Branching on symmetry in a 2-RDM bound: one Ge–H σ bond and two unpaired electrons of the triplet [GeH2]

The triplet GeH₂ (SMILES [GeH2]). Bond lengths in Å: Ge–H2 1.57. We keep 4 electrons in 4 atom-centred combinations of ROHF/def2-SVP orbitals of the triplet, and freeze the other 30. They are 1 = sp(Ge→H2), 2 = s(H2), 3 = sp(Ge), 4 = p(Ge).

H = Σ h_pq E_pq + ½ Σ (pq|rs)(E_pq E_rs − δ_qr E_ps), where E_pq = a_p†a_q + b_p†b_q, and a and b annihilate up and down electrons. Our bounds are for this finite model, defined by these rounded integrals, with h_pq = h_qp, (pq|rs) = (qp|rs) = (rs|pq) and all others zero. All energies are in millihartree.
h11 = −1385, h22 = −1397, h33 = −1221, h44 = −1164, h12 = −291, h13 = −118, h23 = 60
(11|11) = 467, (11|22) = 380, (11|33) = 327, (11|44) = 345, (22|22) = 762, (22|33) = 235, (22|44) = 261, (33|33) = 415, (33|44) = 326, (44|44) = 347
(12|12) = 12, (13|13) = 23, (14|14) = 44, (23|23) = 6, (24|24) = 3, (34|34) = 39
(11|12) = 21, (11|13) = 12, (11|23) = −12, (22|12) = 13, (22|13) = −6, (22|23) = −31, (33|12) = −7, (33|13) = 14, (33|23) = 14, (44|12) = 1, (44|13) = 11, (44|23) = 2
(12|13) = −2, (12|23) = −4, (13|23) = −2, (14|24) = 2, (14|34) = 20, (24|34) = 2

We want a narrow window on the energy E of the lowest triplet. Does symmetry help more than further positivity conditions? The variational 2-RDM (two-electron reduced density matrix) lower bound, or bootstrap, is a semidefinite program. Its unknowns are the one- and two-body moments (expectation values), and it minimizes ⟨H⟩ under conditions that the true state meets. The moments that it finds, the minimizer, need not be those of any state. They can be taken real, and averaged over spin rotations and the changes of orbitals' signs that leave H unchanged. For an open shell, averaging over rotations makes the program smaller but the bound weaker. We start with the sum rules ⟨N⟩ = 4, ⟨E_pq N⟩ = 4⟨E_pq⟩ and ⟨S²⟩ = 2, and with ⟨O†O⟩ ≥ 0 for every O that removes two electrons (the P condition), adds two (Q) or moves one (G). Our plan from the start is to branch on a symmetry. In the first step we compare that with some other conditions, and then we set a target for the gap. At each later step we try further conditions, going on to larger ones, up to a limit, if none gains much. We shortlist them by their results, and from that list keep the cheapest that meets the target, or else the cheapest that gains at least three quarters as much as the best.

For orbital 1, say, n1 = E11, q1 = n1 − 1, S1 is its spin, and s1 projects on single occupation. A configuration lists the number of electrons in each orbital. The upper bound comes from a trial state, here the lowest triplet eigenvector, at −3841.911. Its main configurations, with their weights rounded down, are 1111 56.6%, 0211 20.2%, 2011 17.1%, 2101 3.2%, 1201 1.9%, 0121 0.63%. Numbers are computed in floating point unless they are called proved. Proved bounds are rounded outwards. Unproved energies and gains can be off by 1 in their last digit, as we round them so that they add up. Working uses the printed numbers, an expectation value given without working uses the unrounded moments, and a 0 may be a small number rounded.

Step 1. P, Q and G give −3843.426, which leaves a gap of 1.515. We show a few of the moments, rounded, in units of 10⁻⁴. We mostly pick ones that differ a lot from the trial state's, or that a test below depends on.
moment | meaning | trial state | minimizer
q3 | excess electrons in sp(Ge) | −442 | −339
q4 | excess electrons in p(Ge) | 0 | −115
s4 | p(Ge) singly occupied | 10000 | 9882
S1·S4 | spin correlation of sp(Ge→H2) and p(Ge) | 246 | 406
S2·S4 | spin correlation of s(H2) and p(Ge) | −99 | −157
E31 | an electron from sp(Ge→H2) to sp(Ge) | 2240 | 2263
E41E43 | electrons from sp(Ge→H2) to p(Ge) and from sp(Ge) to p(Ge) | 0 | −47
Against the trial state, the minimizer changes the terms of H that move no electrons by −3.02. Among the others, it saves most on moving an electron from sp(Ge→H2) to sp(Ge) (−0.20), then two electrons from sp(Ge→H2) and sp(Ge) to p(Ge) (−0.19), then an electron from s(H2) to sp(Ge) (−0.15).

To find the numbered tests, we scan thousands of simple inequalities at the minimizer, and pick a few that it breaks, favouring short ones with a large estimated gain.

(1) While p(Ge) holds one electron, the other orbitals have spin ½ or 3/2, to make 1 in all. Then S4·S = ½(S² + S4² − (S − S4)²) is 1 or −½. So S4·S ≤ s4.
⟨S4·S⟩ = ⟨¾ s4 + S1·S4 + S2·S4 + S3·S4⟩ = ¾(9882) + 406 + (−157) + 2296 = 9956.5
⟨s4 − S4·S⟩ = 9882 − 9956.5 = −74.5, which is impossible. The trial state gives 25.5. Mixing in 74.5/100 ≈ 74% of the trial state would repair it, so alone it can close at most that much of the gap.

Erdahl's T2 condition is ⟨O†O + OO†⟩ ≥ 0 for any sum O of products of a creator followed by two annihilators. The three-body terms cancel. T2′ extends T2 by letting each of its two squares add its own single annihilators, on any of the same orbitals, to O. Braces limit O to some orbitals. Three sets in braces give the orbitals for each of O's three factors. Doublet or quartet limits O to that spin.
A condition's cost is its number of Lagrange multipliers: one for an equation or inequality, and r(r + 1)/2 for each spin block with r rows, which makes 424 for P, Q and G. Its least eigenvalue is that of its matrix at the current minimizer, in the moments' units, with a row for each distinct product of operators. Its gain is the rise in the bound when we add it and solve again.
To search for good orbitals for a type of condition, we estimate the gains of many choices, solve with up to three of the most promising, and list the best. Other candidates may just take the orbitals of a numbered test. In all we solve with 6 conditions, and list 4.
condition | cost | least eigenvalue | gain
(1) alone | 1 | – | 0.276
quartet T2 on {1,2} | 3 | 34 | 0.000
T2 on {1,2,3}†{4}{4} | 6 | −1.4 | 0.001
all of T2′ | 2928 | −148 | 1.514

Now consider symmetry. Every term of H changes the number of electrons in {4} by an even amount, so an eigenstate can be taken to have a definite parity there, which is that of the number of singly occupied orbitals.
{4} is odd in the trial state, which requires −1 + s4 = 0. The minimizer has ⟨−1 + s4⟩ = −10000 + 9882 = −118, which shows that it mixes in the other parity.

We can ask that a few orbitals have a positive reduced density matrix, with only the electron numbers and spins that the other orbitals can complete. Its higher moments are new unknowns, shared with any other condition on those orbitals.
We can add the density matrix of such a set with both parities, or branch: solve once with only its even states and once with only its odd ones, and take the lower of the two bounds.
orbitals | both parities | even | odd | gain
{4} | −3843.426 | −3571.955 | −3842.960 | 0.466
As planned, we branch on {4}, which gains less than the best of the conditions above. Adding all of T1 instead, as defined below, would gain 1.434 at a cost of 220. The even branch is already above the trial state, so only the odd one needs more work, and its gap is 1.049. We set a target of 0.3. From now on, a density matrix keeps only the states that can occur in that branch.

Step 2.
moment | meaning | trial state | minimizer
S1·S2 | spin correlation of sp(Ge→H2) and s(H2) | −4227 | −4258
S1·S4 | spin correlation of sp(Ge→H2) and p(Ge) | 246 | 420
S2·S4 | spin correlation of s(H2) and p(Ge) | −99 | −175
E31 | an electron from sp(Ge→H2) to sp(Ge) | 2240 | 2260
E21² | a pair from sp(Ge→H2) to s(H2) | 3724 | 3697

The negative eigenvalues of the whole T2 matrix, over spin orbitals, add up to −1804 in those units, with most weight on products of the orbitals 4†12 (9%), 1†12 (7%), 1†14 (6%) and 2†24 (6%).

(2) This tests the amplitude for moving an electron from s(H2) to sp(Ge) with the T2 operators u = E41a2, v = E42a1 and w = E41a3, writing (u,v) for ⟨u†v + vu†⟩.
(u,u) = ⟨½ + ½ q1q2 − ½ q1q4 − ½ q2q4 − 2 S1·S4⟩ = 5000 + ½(−3717) − ½(0) − ½(0) − 2(420) = 2301.5
(v,v) = ⟨½ + ½ q1q2 − ½ q1q4 − ½ q2q4 − 2 S2·S4⟩ = 5000 + ½(−3717) − ½(0) − ½(0) − 2(−175) = 3491.5
(w,w) = ⟨½ + ½ q1q3 − ½ q1q4 − ½ q3q4 − 2 S1·S4⟩ = 5000 + ½(−407) − ½(0) − ½(0) − 2(420) = 3956.5
(u,v) = ⟨−¼ − ¼ q1q2 + ¼ q1q4 + ¼ q2q4 − S1·S2 + S1·S4 + S2·S4⟩ = −2500 − ¼(−3717) + ¼(0) + ¼(0) − (−4258) + 420 + (−175) ≈ 2932
(u,w) = ⟨½ E32q1 − ½ E32q4⟩ = ½(−1134) − ½(0) = −567
(v,w) = ⟨½ E12E31 − ½ E42E34⟩ = ½(2425) − ½(1706) = 359.5
For O = 5u − 4v + w, (O,O) = 25(2301.5) + 16(3491.5) + 3956.5 − 40(2932) + 10(−567) − 8(359.5) = −8468, which is impossible. The trial state gives 2231. So alone it can close at most 8468/10699 ≈ 79% of the gap.

(3) Let T = S1 + S2, the spin of sp(Ge→H2) and s(H2), and R = S − T. They must couple to spin 1, so T·S = ½(S² + T² − R²) is 0 if T² = 0, and otherwise has these ranges: T² = ¾, −½ to 1; T² = 2, −1 to 2. So 4 T² − 3 T·S ≥ 0.
⟨T²⟩ = ⟨¾ s1 + ¾ s2 + 2 S1·S2⟩ = ¾(5876) + ¾(6099) + 2(−4258) ≈ 465
⟨T·R⟩ = ⟨S1·S3 + S1·S4 + S2·S3 + S2·S4⟩ = −220 + 420 + 140 + (−175) = 165
With T·S = T² + T·R, ⟨4 T² − 3 T·S⟩ = ⟨T² − 3 T·R⟩ = 465 − 3(165) = −30, which is impossible. The trial state gives 49. So alone it can close at most 30/79 ≈ 38% of the gap.

We solve with 9 conditions, and list 7.
condition | cost | least eigenvalue | gain
(2) alone | 1 | – | 0.445
(3) alone | 1 | – | 0.022
quartet T2 on {1,2} | 3 | 32 | 0.000
(3) for every choice of orbitals | 6 | – | 0.022
T2 on {4}†{1}{2,3} | 13 | −84 | 0.470
T2 on {4}†{1}{1,2,3} | 18 | −87 | 0.483
all of T2′ | 2928 | −182 | 1.049
We keep all of T2′, and the gap falls to 0.000.

T1 is like T2, but for products of three annihilators.
That meets the target. Without branching, the same addition and the density matrix of {4} with both parities would leave 0.001. For comparison, the odd branch would leave 0.077 with all of T1 at a cost of 220, or 0.000 with all of T2′ at a cost of 2928.

For the member of the multiplet with Sz = S, which S₊ annihilates, instead of the average over rotations, P, Q and G alone would cost 1156 and leave an energy gap of 0.000.

For the conditions that we kept, the Lagrange multipliers write H as a constant plus terms with nonnegative expectation values (a sum-of-squares certificate, too long to print). Rounding them and the trial state, checking in exact arithmetic and rounding the result outwards proves that the even branch is at least −3571.955, and that −3841.912 ≤ E ≤ −3841.910.